Weighted clusters for the SU(4) Heisenberg model on the tungsten carbide net

SU(4) spins, each with four colours, sit on the infinite tungsten carbide net (trigonal-prismatic sites). Its 3D cell has two sites (A1, A2), and A2(−1,0,0) is A2 shifted by (−1,0,0) cells. Each cell's six bonds are equivalent, with J = 1: A1–A2, A1–A2(−1,0,0), A1–A2(0,1,0), A1–A2(0,0,1), A1–A2(−1,0,1), A1–A2(0,1,1).
H = Σ J Pᵢⱼ counts each bond once. Pᵢⱼ swaps two sites' colours. Bound the ground-state energy per site, e.

Bounds are rounded outwards (lower ones down, upper ones up), and a tiny safety margin can shift even round values. Gaps and percentages come from the printed numbers.

Let p be the mean of ⟨P⟩ over the bonds. Then e = 3p. The contents of Young diagrams with at most four rows show 6p ≥ −3 on a six-arm star (A1, A2, A2(−1,0,0), A2(0,1,0), A2(0,0,1), A2(−1,0,1), A2(0,1,1)). Multiplying by 0.5 gives e ≥ −1.5000.

Any state bounds e from above. These repeat a unit along the given cell vectors, perhaps with commuting or disjoint gates on top, so that interval arithmetic can evaluate them on the infinite lattice.
optimized unit | repeated by | e ≤
two unentangled spins | (1,0,0) (0,1,0) (0,0,1) | 10⁻⁶
one 8-site cluster | (1,2,0) (1,0,1) (1,0,−1) | −0.5538
one 8-site cluster joined by four 2-site gates | (2,2,0) (1,0,1) (0,1,1) | −0.5538

For Anderson's cluster bound, spread one cell's total coupling, 6 for p, over the matching terms in a cluster, to make an operator W. Averaged over its symmetry copies, ⟨W⟩ = 2e in the ground state, so e ≥ λ/2 for its lowest eigenvalue λ. The weights can be tuned, and other terms added with weights that cancel over equivalent places, since neither changes that average. These are five of 36 clusters tried with tuned weights, each the best trade-off of bound and simplicity in its size range, except II, picked as a weaker contrast:
I, a square with one of its 15 neighbours: A1, A2, A1(1,0,0), A2(0,0,1), A1(0,−1,0)
II, a hexagon: A1, A2, A1(1,0,0), A2(1,1,0), A1(1,1,0), A2(0,1,0)
III, A1 with its six neighbours: A1, A2, A2(−1,0,0), A2(0,1,0), A2(0,0,1), A2(−1,0,1), A2(0,1,1)
IV, A1 with its six neighbours and one further site: A1, A2, A2(−1,0,0), A2(0,1,0), A2(0,0,1), A2(−1,0,1), A2(0,1,1), A1(0,0,−1)
V, A1 with its six neighbours and two further sites: A1, A2, A2(−1,0,0), A2(0,1,0), A2(0,0,1), A2(−1,0,1), A2(0,1,1), A1(0,0,1), A1(0,0,−1)

The table has certified lower bounds on e, with the number of free weights in brackets. The gap is from a row's best bound to the best trial state's energy, relative to 1.3038, that state's depth below the infinite-temperature energy 0.75.
cluster | sites | bonds | equal weights | tuned weights | added pair terms | added three-site terms | gap | seconds
I | 5 | 6 | −2.0001 | none free | none free | none free | 111% | <0.1
II | 6 | 6 | −2.3028 | none free | none free | none free | 134% | 0.1
III | 7 | 6 | −1.5001 | none free | none free | none free | 73% | 0.1
IV | 8 | 9 | −1.8165 | −1.5001 (2) | −1.5001 (4) | −1.5001 (11) | 73% | 0.9
V | 9 | 12 | −1.6310 | −1.4942 (1) | −1.4846 (2) | not run | 71% | 1
On V, tuned weights close 13% of the gap from −1.6310 and added pair terms 0.89%. The 5 sites of I beat the 6 of II by 0.3027.

Number the sites of III from 1 to 7. Equal weights put 1 for p on 1–2, 1–3, 1–4, 1–5, 1–6, 1–7. For the Young diagrams [2,2,2,1], [3,2,1,1], [4,1,1,1], [3,3,1], [4,2,1], W's lowest levels are −3.0000, −3.0000, −3.0000, −2.0000, −2.0000, and no other sector goes below the least of them. Interval Cholesky factorization proves W ≥ −3.0001, so e ≥ −1.5001.

The best lower bound is the table's entry for V with added pair terms, whose certificate isn't printed. So −1.4846 ≤ e ≤ −0.5538, which is 0.5538 to 1.4846 below the unentangled state's 0.